Smearing bounds for an electron gas in three bands

Point charges Z fill space on a rigid background of charge density −3/(4πr_s³), with Coulomb forces, in Hartree units. We bound the ground-state energy per particle, ε, at r_s = 0.4, 2, 5 and 40.

Species | Fixed share | Z | Principal masses | Statistics
A | 0.1 | 1 | 1, 1, 2 | Fermi, four flavours
B | 0.8 | 1 | 2 | Fermi, eight flavours
C | 0.1 | 1 | 8, 8, 160 | Fermi, four flavours

Bounds are rounded outwards (lower ones down, upper ones up) unless marked ≈, and each species' trial energy is rounded up. Gaps come from the printed numbers.

Following Lieb and Narnhofer, smear each charge over a radius R, with a share Q(y) of it within yR. By Newton's theorem that lowers the repulsion, and with the self-energies Z²α/R added the electrostatic energy is positive. Here α = (1 + ∫₀¹Q²/y² dy)/2. The background costs ZβR²/(2r_s³) more, with β = ∫₀¹y² dQ. The best R = r_s∛(Zα/β) bounds the potential energy by −cZ^(5/3)/r_s, where c = (3/2)∛(α²β).

(a) The density ∝ y²(1 + 5y³)(1 − y) has Q = (72/37)y⁵ − (60/37)y⁶ + (225/37)y⁸ − (200/37)y⁹, so Q²/y² = (5184/1369)y⁸ − (8640/1369)y⁹ + (3600/1369)y¹⁰ + (32400/1369)y¹¹ − (55800/1369)y¹² + (24000/1369)y¹³ + (50625/1369)y¹⁴ − (90000/1369)y¹⁵ + (40000/1369)y¹⁶. Then 2α = 1 + 576/1369 − 864/1369 + 3600/15059 + 2700/1369 − 55800/17797 + 12000/9583 + 3375/1369 − 5625/1369 + 40000/23273 = 27792027/23296273, and β = 360/259 − 45/37 + 180/37 − 1800/407 = 1755/2849. So ∛(α/β) = 0.9893 and c ≤ 0.9044.

(b) The density ∝ y³(1 + 4y²)(1 − y²) has Q = (20/17)y⁶ + (45/17)y⁸ − (48/17)y¹⁰, so Q²/y² = (400/289)y¹⁰ + (1800/289)y¹² + (105/289)y¹⁴ − (4320/289)y¹⁶ + (2304/289)y¹⁸. Then 2α = 1 + 400/3179 + 1800/3757 + 7/289 − 4320/4913 + 2304/5491 = 15610528/13348621, and β = 15/17 + 36/17 − 40/17 = 11/17. So ∛(α/β) = 0.9668 and c ≤ 0.9073.

(c) The density ∝ y³(1 + 2y)(1 − y) has Q = (14/5)y⁶ + (12/5)y⁷ − (21/5)y⁸, so Q²/y² = (196/25)y¹⁰ + (336/25)y¹¹ − (444/25)y¹² − (504/25)y¹³ + (441/25)y¹⁴. Then 2α = 1 + 196/275 + 28/25 − 444/325 − 36/25 + 147/125 = 21496/17875, and β = 21/10 + 28/15 − 84/25 = 91/150. So ∛(α/β) = 0.9970 and c ≤ 0.9047.

The uniform ball has α = β = 3/5 and c = 9/10, the best of these. Ideal Fermi seas, with the masses' geometric mean, bound the kinetic energy by (0.1 × 0.11903 + 0.8 × 0.18894 + 0.1 × 0.0069059)/r_s² ≈ 0.16375/r_s². From above, fermions take the best of a Fermi sea, a polarized one and a polarized determinant of Gaussians on a bcc lattice. The species are either mixed but independent, or apart in neutral domains, and the table has each one's energy per particle.

r_s | 0.4 | 2 | 5 | 40
ε ≥, (a) | −1.238 | −0.4113 | −0.1744 | −0.02251
ε ≥, (b) | −1.245 | −0.4128 | −0.1750 | −0.02259
ε ≥, (c) | −1.239 | −0.4115 | −0.1744 | −0.02252
ε ≥, uniform balls | −1.227 | −0.4091 | −0.1735 | −0.02240
A mixed | 0.327 (sea) | −0.0575 (polarized) | −0.0445 (crystal) | −0.00868 (crystal)
B mixed | 0.512 (sea) | −0.0867 (sea) | −0.0822 (crystal) | −0.01704 (crystal)
C mixed | −0.496 (crystal) | −0.1587 (crystal) | −0.0707 (crystal) | −0.00984 (crystal)
ε ≤, mixed | 0.393 | −0.0909 | −0.0772 | −0.01548
A apart | 2.554 (sea) | −0.0418 (sea) | −0.0585 (polarized) | −0.01697 (crystal)
B apart | 0.649 (sea) | −0.0895 (sea) | −0.0851 (crystal) | −0.01819 (crystal)
C apart | −0.704 (polarized) | −0.2933 (crystal) | −0.1399 (crystal) | −0.02066 (crystal)
ε ≤, apart | 0.705 | −0.1051 | −0.0879 | −0.01831
best gap/(0.9/r_s) | 72% | 68% | 48% | 18%